Whole electrons as constraints: quartet TcC as its bond stretches, (9e, 9o)

The bond length is set to r = 1.66, 3.3, 4.1 and 5.3 Å. At each point H is the Coulomb Hamiltonian of 9 electrons in the 9 active orbitals of a ⁴A₂ CASSCF/def2-SVP (core potential on Tc) solution, with 6 inner orbitals (4 a₁, 1 b₁, 1 b₂) kept full. This finite model is defined by its integrals in double precision, and its lower bounds say nothing about the continuum.

The active orbitals are rotated to diagonalize their Löwdin population on one side of the bond, A (Tc), assigned to A if that exceeds ½, and made natural within each side. At 5.3 Å, A has orbitals 1, 2, 3, 4, 5, 6 and 7 of these (C2v labels), where outer means beyond the valence shells:
1 (a₁): Tc 5sσ
2 (a₁): Tc 4dδ
3 (a₂): Tc 4dδ
4 (b₁): Tc 4dπ
5 (b₂): Tc 4dπ
6 (a₁): Tc 4dσ
7 (a₁): outer Tc pσ
8 (b₁): C 2pπ
9 (b₂): C 2pπ

E(r) is H's lowest quartet eigenvalue, in millihartree (mEh) from −117.905 hartree, and the stretching energy is E(5.3 Å) − E(1.66 Å). Do the density-matrix lower bounds share out fractions of an electron, and what does it buy to forbid that?

Energy bounds are rounded outwards (lower ones down, upper ones up). The gaps and percentages that follow come from the printed numbers, and are rounded up where marked ≤.

⟨H⟩ is linear in the one- and two-electron density matrices (the moments), so its minimum under conditions that every state obeys is a lower bound, here certified in interval arithmetic. The minimizing moments are called the optimum. With annihilators a, occupations n = a†a and their total N, ⟨B†B⟩ ≥ 0 for any linear combination B of monomials aa (D), a†a† (Q) or a†a (G). For aaa (T1) or a†aa (T2), the three-electron terms cancel in ⟨B†B + BB†⟩ ≥ 0. T2′ is ⟨B†B + CC†⟩ ≥ 0, where C is of type a†aa and B adds single annihilators to it. The moments are averaged over the quartet (Ψ's below, too), and obey the sum rules ⟨S²⟩ = 15/4 and ⟨X(N − 9)⟩ = 0 for X = 1 or a†a.

A count K, meaning a sum of occupations with integer coefficients, has integer eigenvalues, so ⟨(K − j)(K − j − 1)⟩ ≥ 0 for every whole j. This cut is linear in the moments. It says that if ⟨K⟩ has the fractional part f, then K's variance is at least f(1 − f), where G only asks for 0.

Full CI gives a numerically exact trial state Ψ, and a stretching energy of 165.751 mEh. Each lower bound below is followed by its gap to the trial energy, as a share of that. N_A counts the active electrons on A, and is listed by its mean and variance (rounded and uncertified). A ! marks a variance that no state could have.
r | E ≤ | N_A in Ψ | E ≥ by DQG | its N_A | E ≥ by DQG+T1+T2′ | its N_A
1.66 Å | 0.36 | 6.455, 0.603 | −27.6 (17%) | 6.449, 0.514 | −3.14 (2.1%) | 6.455, 0.581
3.3 Å | 155.198 | 6.305, 0.227 | 139.46 (9.5%) | 6.360, 0.143 ! | 152.51 (1.6%) | 6.325, 0.195 !
4.1 Å | 165.606 | 7.000, 0.000 | 160.44 (3.1%) | 7.000, 0.001 | 165.597 (0.0054%) | 7.000, 0.000
5.3 Å | 166.111 | 7.000, 0.000 | 161.28 (2.9%) | 7.000, 0.000 | 166.110 (≤ 0.00061%) | 7.000, 0.000
At 5.3 Å neither optimum clearly breaks the cut for N_A, but other counts can still be too sharp. (A's number of orbitals is 7 at 5.3 Å but 6 at 1.66 Å and 6 at 3.3 Å, which shifts N_A between rows by itself.)

At 5.3 Å, Ψ has the leading weights |211111011⟩ 0.966, |011111211⟩ 0.032, |111110211⟩ 0.0016 (digits are occupations), and the mean occupations 1.93, 1.00, 1.00, 1.00, 1.00, 1.00, 0.07, 1.00, 1.00. The DQG optimum has 1.87, 1.00, 1.00, 1.00, 1.00, 1.00, 0.12, 1.00, 1.00. A search over coefficients 0 and ±1 now adds, at first one at a time, cuts that are violated by over 0.001 (n with no arrow counts both spins). Each line describes the optimum under the cuts above it, only the first few are shown, and a sum marked ≈ was taken before rounding. From DQG, each line's cut is the best of up to six tried, except an opening one for N_A.

From DQG, where E ≥ 161.28:
K = n₄↑ + n₇↓ − n₇↑ has the mean 0.500 + 0.062 − 0.062 ≈ 0.500 and, from its terms' variances and covariances, the variance 0.250 + 0.058 + 0.058 + 2(−0.010 − 0.010 − 0.056) ≈ 0.213, below 0.500×0.500 = 0.250 (in Ψ, 0.500 and 0.250). Imposing ⟨K(K − 1)⟩ ≥ 0 gives E ≥ 161.97, with 14% of the gap closed.
K = n₁↑ + n₄↓ + n₅↓ + n₇↑ + n₉↓ has the mean 2.500 and the variance 0.154, below 0.500×0.500 = 0.250 (in Ψ, 2.501 and 0.451). Imposing ⟨(K − 2)(K − 3)⟩ ≥ 0 gains next to nothing.
K = n₁↑ + n₂↓ + n₆↓ + n₈↓ − n₁↓ has the mean 1.500 and the variance 0.171, below 0.500×0.500 = 0.250 (in Ψ, 1.499 and 0.452). Imposing ⟨(K − 1)(K − 2)⟩ ≥ 0 gains next to nothing.
K = n₁↑ + n₅↓ + n₇↑ − n₁↓ − n₇↓ has the mean 0.500 and the variance 0.201, below 0.500×0.500 = 0.250 (in Ψ, 0.500 and 0.252). Imposing ⟨K(K − 1)⟩ ≥ 0 gives E ≥ 162.44, with 24% of the gap closed so far.
K = n₂↑ + n₇↓ − n₇↑ has the mean 0.501 and the variance 0.218, below 0.501×0.499 = 0.250 (in Ψ, 0.500 and 0.250). Imposing ⟨K(K − 1)⟩ ≥ 0 gives E ≥ 162.54, with 26% of the gap closed so far.

At 3.3 Å, the orbitals are 1 [Tc 5sσ, a₁], 2 [Tc 4dπ, b₁], 3 [Tc 4dπ, b₂], 4 [Tc 4dδ, a₁], 5 [Tc 4dδ, a₂], 6 [Tc 4dσ, a₁], 7 [C 2pπ, b₁], 8 [C 2pπ, b₂] and 9 [C 2pσ, a₁], with the first 6 on A. Ψ has the leading weights |111111111⟩ 0.681, |211111110⟩ 0.306, |011111112⟩ 0.0065, |112111101⟩ 0.0024, and the mean occupations 1.30, 1.00, 1.00, 1.00, 1.00, 1.00, 1.00, 1.00, 0.70. The DQG optimum has 1.23, 1.03, 1.03, 1.02, 1.02, 1.02, 0.98, 0.98, 0.68.

From DQG, where E ≥ 139.46:
K = N_A = n₁ + n₂ + n₃ + n₄ + n₅ + n₆ has the mean 6.360 and the variance 0.143, below 0.360×0.640 = 0.230 (in Ψ, 6.305 and 0.227). Imposing ⟨(K − 6)(K − 7)⟩ ≥ 0 gives E ≥ 145.09, with 36% of the gap closed.
K = n₂ + n₃ + n₄ + n₅ + n₆ − n₁ − n₉ has the mean 3.152 and the variance 0.027, below 0.152×0.848 = 0.129 (in Ψ, 3.005 and 0.007). Imposing ⟨(K − 3)(K − 4)⟩ ≥ 0 gives E ≥ 145.66, with 39% of the gap closed so far.
K = n₁ + n₇ + n₈ + n₉ − n₄ − n₅ has the mean 1.913 and the variance 0.030, below 0.913×0.087 = 0.079 (in Ψ, 1.995 and 0.006). Imposing ⟨(K − 1)(K − 2)⟩ ≥ 0 gives E ≥ 145.92, with 41% of the gap closed so far.
K = n₁ + n₇ + n₈ + n₉ has the mean 3.948 and the variance 0.028, below 0.948×0.052 = 0.049 (in Ψ, 3.995 and 0.006). Imposing ⟨(K − 3)(K − 4)⟩ ≥ 0 gives E ≥ 146.31, with 44% of the gap closed so far.

From DQG+T1+T2′, where E ≥ 152.51:
K = N_A = n₁ + n₂ + n₃ + n₄ + n₅ + n₆ has the mean 6.325 and the variance 0.195, below 0.325×0.675 = 0.219 (in Ψ, 6.305 and 0.227). Imposing ⟨(K − 6)(K − 7)⟩ ≥ 0 gives E ≥ 153.05, with 20% of the gap closed.
K = n₂ + n₃ + n₄ + n₅ + n₆ − n₇ − n₈ has the mean 3.112 and the variance 0.037, below 0.112×0.888 = 0.099 (in Ψ, 3.011 and 0.025). Imposing ⟨(K − 3)(K − 4)⟩ ≥ 0 gives E ≥ 153.447, with 35% of the gap closed so far.

The lower bounds after up to 113 such cuts each (at most 12 a round), with the share of each gap that the cut for N_A alone closes, and that all of them close (– if the search found none violated by over 0.001 at the start, or there was no gap):
r | DQG and cuts | N_A alone | all cuts | DQG+T1+T2′ and cuts | N_A alone | all cuts
1.66 Å | −27.4 (17%) | – | 0.7% | −3.14 (2.1%) | – | –
3.3 Å | 146.39 (5.3%) | 36% (E ≥ 145.09) | 44% | 154.035 (0.70%) | 20% (E ≥ 153.05) | 57%
4.1 Å | 162.13 (2.1%) | – | 33% | 165.597 (0.0054%) | – | –
5.3 Å | 164.215 (1.1%) | – | 61% | 166.110 (≤ 0.00061%) | – | –

At 5.3 Å, DQG with cuts (38 s, the whole search included) is still looser than DQG+T1+T2′ without (12 s). In this orbital space the stretching energy is at least 161.28 − 0.36 = 160.92 mEh by DQG, and at least 166.110 − 0.36 = 165.75 by DQG+T1+T2′.